Interstitial ordering on the simple cubic lattice, with V₁, V₂ and V₃

The infinite simple cubic lattice consists of the integer points (x, y, z), with metric R² = x² + y² + z². Each site has an occupation n = 0 or 1, and H = Σ V nᵢnⱼ, counting each pair once, with couplings labelled by symmetry class. The particles model guest atoms in the tetrahedral holes of an fcc metal, ignoring any lower symmetry of the host.

class | R² | example | pairs per site
1 | 1 | (0,0,0) to (1,0,0) | 3
2 | 2 | (0,0,0) to (1,1,0) | 6
3 | 3 | (0,0,0) to (1,1,1) | 4

Bound the least energy per site E₀ at each filling θ from 0 to 1/2, for (V₁, V₂, V₃) = (8, 3, 3), (12, 4, 1), (3, 2, 1), (10, 7, 2) and (6, 1, −4).

With spatial averages θ = ⟨n⟩ and P = ⟨nᵢnⱼ⟩, the energy per site is E = 3V₁P₁ + 6V₂P₂ + 4V₃P₃. An inequality that holds in every state of a small cluster can be averaged over all the cluster's symmetry images. That makes it a linear constraint on these moments in any configuration, periodic or not. Below, a, b, c, … are the values on a cluster's sites, in order, and brackets give the classes of their pairs. Coexisting domains of two structures attain the chord between their points (θ, E). Kanamori's method proves a chord to be E₀ by writing E minus the chord as a sum of nonnegative terms.

For (8, 3, 3), E = 24P₁ + 18P₂ + 12P₃. A search of periodic cells suggests these structures, with moments (θ, P₁, P₂, P₃):
I: the empty lattice; (0, 0, 0, 0); E = 0
II: particles only at (0,0,0), with periods (2,0,0), (0,2,0), (0,0,2) (8-site cell); (1/8, 0, 0, 0); E = 0
III: particles only where 2x + 2y + z ≡ 0 mod 4 (4-site cell); (1/4, 0, 1/12, 0); E = 3/2
IV: particles only at (0,0,0), (1,1,0), (1,0,1), with periods (2,0,0), (0,2,0), (0,0,2) (8-site cell); (3/8, 0, 1/4, 0); E = 9/2
V: particles only where x + y + z ≡ 0 mod 2 (2-site cell); (1/2, 0, 1/2, 0); E = 9

Chord I–II is exact, as E = 24P₁ + 18P₂ + 12P₃ ≥ 0.
On the cube a (0,0,0), b (1,0,0), c (0,1,0), d (1,1,0), e (0,0,1), f (1,0,1), g (0,1,1), k (1,1,1) [ab, ac, ae, bd, bf, cd, cg, dk, ef, eg, fk, gk in class 1; ad, af, ag, bc, be, bk, ce, ck, df, dg, ek, fg in 2; ak, bg, cf, de in 3], the integer N = a+b+c+d+e+f+g+k has ⟨N⟩ = 8θ and ⟨N²⟩ = 8θ + 24P₁ + 24P₂ + 8P₃, so (N−1)(N−2) ≥ 0 gives L₁ = 1 − 8θ + 12P₁ + 12P₂ + 4P₃ ≥ 0.
Chord II–III is exact, as E − (12θ − 3/2) = (3/2)L₁ + 6P₁ + 6P₃ ≥ 0.
On the sites of L₁, N = a+b+c+d+e+f+g+k has ⟨N⟩ = 8θ and ⟨N²⟩ = 8θ + 24P₁ + 24P₂ + 8P₃, so (N−2)(N−3) ≥ 0 gives L₂ = 3 − 16θ + 12P₁ + 12P₂ + 4P₃ ≥ 0.
Chord III–IV is exact, as E − (24θ − 9/2) = (3/2)L₂ + 6P₁ + 6P₃ ≥ 0.
On the rectangle a (0,0,0), b (1,1,0), c (0,0,1), d (1,1,1) [ac, bd in 1; ab, cd in 2; ad, bc in 3], N = a+b+c+d has ⟨N⟩ = 4θ and ⟨N²⟩ = 4θ + 4P₁ + 4P₂ + 4P₃, so (N−1)(N−2) ≥ 0 gives L₃ = 1 − 4θ + 2P₁ + 2P₂ + 2P₃ ≥ 0.
On the square a (0,0,0), b (1,0,0), c (0,1,0), d (1,1,0) [ab, ac, bd, cd in 1; ad, bc in 2], N = a+b+c+d has ⟨N⟩ = 4θ and ⟨N²⟩ = 4θ + 8P₁ + 4P₂, so (N−1)(N−2) ≥ 0 gives L₄ = 1 − 4θ + 4P₁ + 2P₂ ≥ 0.
Chord IV–V is exact, as E − (36θ − 9) = 6L₃ + 3L₄ ≥ 0.

So at chemical potential μ the ground state has θ = 1/8 for 0 < μ < 12, θ = 1/4 for 12 < μ < 24 and θ = 3/8 for 24 < μ < 36. A linear program at fixed θ also bounds E₀, starting from the range that the one-site moment leaves each term alone (Fréchet's inequalities). The table gives its bound at the θ of II, III, IV and V as larger clusters are admitted, and the worst gap there, relative to the 9/2 by which V beats a random arrangement with the same θ, which has E = 27/2.

θ | 1/8 | 1/4 | 3/8 | 1/2 | gap
each term alone (Fréchet) | 0 | 0 | 0 | 0 | 200%
plus L on ≤ 4 sites | 0 | 0 | 9/2 | 9 | 33%
plus L on ≤ 8 sites | 0 | 3/2 | 9/2 | 9 | 0

For (12, 4, 1), E = 36P₁ + 24P₂ + 4P₃. The candidates are:
I: θ = 0, E = 0
II: θ = 1/8, E = 0
VI: particles only at (0,0,0), with periods (1,1,1), (1,−1,1), (−1,1,1) (4-site cell); (1/4, 0, 0, 1/4); E = 1
IV: θ = 3/8, E = 6
V: θ = 1/2, E = 12

Chord I–II is exact, as E = 36P₁ + 24P₂ + 4P₃ ≥ 0.
Chord II–VI is exact, as E − (8θ − 1) = L₁ + 24P₁ + 12P₂ ≥ 0.
Chord VI–IV is exact, as E − (40θ − 9) = L₂ + 6L₄ ≥ 0.
On the sites of L₁, N = a+b+c+d+e+f+g+k has ⟨N⟩ = 8θ and ⟨N²⟩ = 8θ + 24P₁ + 24P₂ + 8P₃, so (N−3)(N−4) ≥ 0 gives L₅ = 3 − 12θ + 6P₁ + 6P₂ + 2P₃ ≥ 0.
Chord IV–V is exact, as E − (48θ − 12) = 6L₄ + 2L₅ ≥ 0.
So θ = 1/8 for 0 < μ < 8, θ = 1/4 for 8 < μ < 40 and θ = 3/8 for 40 < μ < 48. At θ = 1/2 the linear program's bound, with Fréchet's inequalities always kept, drops from 12 to 10 without L₄ and 11 without L₅. No other single L matters there.

For (3, 2, 1), E = 9P₁ + 12P₂ + 4P₃. The candidates are:
I: θ = 0, E = 0
II: θ = 1/8, E = 0
VII: particles only at (0,0,0), with periods (1,0,0), (0,2,0), (0,0,2) (4-site cell); (1/4, 1/12, 0, 0); E = 3/4
VIII: particles only at (0,0,0), (1,0,0), (0,0,1), with periods (2,0,0), (0,2,0), (0,0,2) (8-site cell); (3/8, 1/6, 1/12, 0); E = 5/2
IX: particles only where z ≡ 0 mod 2 (2-site cell); (1/2, 1/3, 1/6, 0); E = 5

Chord I–II is exact, as E = 9P₁ + 12P₂ + 4P₃ ≥ 0.
Chord II–VII is exact, as E − (6θ − 3/4) = (3/4)L₁ + 3P₂ + P₃ ≥ 0.
On the regular tetrahedron a (0,0,0), b (1,1,0), c (1,0,1), d (0,1,1) [all pairs in class 2], N = a+b+c+d has ⟨N⟩ = 4θ and ⟨N²⟩ = 4θ + 12P₂, so (N−1)(N−2) ≥ 0 gives L₆ = 1 − 4θ + 6P₂ ≥ 0.
Chord VII–VIII is exact, as E − (14θ − 11/4) = (3/4)L₂ + (1/2)L₆ + P₃ ≥ 0.
Chord VIII–IX is exact, as E − (20θ − 5) = (3/2)L₅ + (1/2)L₆ + P₃ ≥ 0.
So θ = 1/8 for 0 < μ < 6, θ = 1/4 for 6 < μ < 14 and θ = 3/8 for 14 < μ < 20. At θ = 1/2 the linear program's bound drops from 5 to 35/8 without L₅ and 9/2 without L₆. No other single L matters there.

For (10, 7, 2), E = 30P₁ + 42P₂ + 8P₃. The candidates are:
I: θ = 0, E = 0
II: θ = 1/8, E = 0
VI: θ = 1/4, E = 2
X: particles only at (0,0,0), (0,1,0), (1,0,1), with periods (2,0,0), (0,2,0), (0,0,2) (8-site cell); (3/8, 1/12, 1/12, 1/4); E = 8
XI: particles only where y + z ≡ 0 mod 2 (2-site cell); (1/2, 1/6, 1/6, 1/2); E = 16

Chord I–II is exact, as E = 30P₁ + 42P₂ + 8P₃ ≥ 0.
Chord II–VI is exact, as E − (16θ − 2) = 2L₁ + 6P₁ + 18P₂ ≥ 0.
Chord VI–X is exact, as E − (48θ − 10) = 2L₂ + (3/2)L₄ + (5/2)L₆ ≥ 0.
Chord X–XI is exact, as E − (64θ − 16) = (3/2)L₄ + 4L₅ + (5/2)L₆ ≥ 0.
So θ = 1/8 for 0 < μ < 16, θ = 1/4 for 16 < μ < 48 and θ = 3/8 for 48 < μ < 64. At θ = 1/2 the linear program's bound drops from 16 to 14 without L₅ and 14 without L₆. No other single L matters there.

For (6, 1, −4), E = 18P₁ + 6P₂ − 16P₃. The candidates are:
I: θ = 0, E = 0
VI: θ = 1/4, E = −4
XI: θ = 1/2, E = −4

On (0,0,0), (1,1,1) [in class 3], L₇ = ⟨a(1−b)⟩ = θ − P₃ ≥ 0.
Chord I–VI is exact, as E + 16θ = 16L₇ + 18P₁ + 6P₂ ≥ 0.
On (0,0,0), (1,1,0), (0,0,1) [ac in 1; ab in 2; bc in 3], (a−b+c)(a−b+c−1) ≥ 0 gives L₈ = θ + P₁ − P₂ − P₃ ≥ 0.
Chord VI–XI is exact, as E + 4 = 4L₄ + 14L₇ + 2L₈ ≥ 0.
So θ = 1/4 for −16 < μ < 0. At θ = 1/2 the linear program's bound drops from −4 to −5 without L₈. No other single L matters there.

The searches whose results were kept took 0.06 s, with candidate clusters and inequalities already listed.